Bottom of the lowest band, from local energies, in a one-dimensional lattice with a centre of inversion

A particle in the infinite continuum has H = −∇² + V, where

V = −10 C₁ − 8 C₂ − 5 C₃
C₁ = cos 3x
C₂ = cos 5x
C₃ = cos 6x

Here x is the position times the lattice's wave number b, and energies are in units of ħ²b²/2m. Bound the least energy E₀, which is measured from V's mean.

Bounds are rounded outwards (lower ones down, upper ones up). Percentages come from the printed numbers.

Term by term, V ≥ v = −(10×1 + 8×1 + 5×1) = −23. To improve on E₀ ≥ −23, write H = (∇ + ∇S)†·(∇ + ∇S) + ε, with S real and periodic. Here ε = V + ∇²S − |∇S|² is the local energy of exp(−S). The first term is nonnegative and annihilates exp(−S), so min ε ≤ E₀ ≤ max ε (Barta).

Build S from C₁, C₂ and C₃. Each symmetrized wave C below has −∇²C = tC, so its coefficient in ∇Cᵢ·∇Cⱼ is that in CᵢCⱼ times (tᵢ + tⱼ − t)/2.

wave | t | size at most
C₁ | 9 | 1
C₂ | 25 | 1
C₃ | 36 | 1
C₄ = cos x | 1 | 1
C₅ = cos 2x | 4 | 1
C₆ = cos 8x | 64 | 1
C₇ = cos 9x | 81 | 1
C₈ = cos 10x | 100 | 1
C₉ = cos 11x | 121 | 1
C₁₀ = cos 12x | 144 | 1

C₁² = 1/2 + (1/2) C₃, so |∇C₁|² = 9/2 − (9/2) C₃
C₁C₂ = (1/2) C₅ + (1/2) C₆, so ∇C₁·∇C₂ = (15/2) C₅ − (15/2) C₆
C₁C₃ = (1/2) C₁ + (1/2) C₇, so ∇C₁·∇C₃ = 9 C₁ − 9 C₇
C₂² = 1/2 + (1/2) C₈, so |∇C₂|² = 25/2 − (25/2) C₈
C₂C₃ = (1/2) C₄ + (1/2) C₉, so ∇C₂·∇C₃ = 15 C₄ − 15 C₉
C₃² = 1/2 + (1/2) C₁₀, so |∇C₃|² = 18 − 18 C₁₀

For S = s₁C₁ + s₂C₂ + s₃C₃, ε has mean −4.5 s₁² − 12.5 s₂² − 18 s₃², and its terms include C₁ times −10 − 9 s₁ − 18 s₁s₃, C₂ times −8 − 25 s₂ and C₃ times −5 − 36 s₃ + 4.5 s₁².

The coefficients −10/9, −0.32 and −5/36 would make ∇²S cancel V. Tuned for a term-by-term estimate, S = −1.1 C₁ + 0.01 C₃ gives
ε = −5.4468 + 0.098 C₁ − 8 C₂ + 0.085 C₃ − 0.198 C₇ + 0.0018 C₁₀.
The waves add up to at most 8.383 in size, so E₀ ≥ −13.83.

Tuned for the true minimum, S = −0.97 C₁ − 0.2 C₂ + 0.023 C₃ gives
ε = −4.743572 − 0.86842 C₁ − 3 C₂ − 1.59395 C₃ + 0.138 C₄ − 2.91 C₅ + 2.91 C₆ − 0.40158 C₇ + 0.5 C₈ − 0.138 C₉ + 0.009522 C₁₀.
Subdivision proves −10.36 ≤ ε ≤ 2.7 everywhere.

Since min ε is concave in S, it can be maximized numerically, and then proved by subdivision. The listed waves join S in order of their terms' sizes in the last ε above. The shortfall is measured from the upper end of −9.51342 ≤ E₀ ≤ −9.51341, which Ritz's method and a Schur complement give in 54 fully symmetric functions (the ground state is positive, so it has that symmetry).

waves in S | rounded coefficients of C₁, C₂, C₃ | E₀ ≥ | relative shortfall | time
C₁, C₂ and C₃ | −0.98, −0.19, 0.022 | −10.36 | 8.9% | 19 ms
+ C₅, C₆ | −0.88, −0.075, −0.006 | −9.569 | 0.58% | 18 ms
+ C₄, C₇, C₈ | −0.78, −0.13, 0.017 | −9.5199 | 0.068% | 43 ms
+ C₉, C₁₀ | −0.55, −0.12, −0.018 | −9.5147 | 0.014% | 51 ms

The dual of the first row minimizes the energy over densities subject only to the uncertainty relation ⟨−∇²⟩ ≥ (81/4) ⟨C₁⟩²/⟨9/2 − (9/2) C₃⟩ and those for other mixtures of C₁, C₂ and C₃. These means are uncertified:

mean of | relaxed density | ground state
C₁ | 0.77 | 0.82
C₂ | 0.65 | 0.58
C₃ | 0.44 | 0.47
−∇² | 4.8 | 5.7

Second-order perturbation theory gives −10²×(1/2)/9 − 8²×(1/2)/25 − 5²×(1/2)/36 ≈ −7.183, which is provably too high, by about 24% of |E₀|.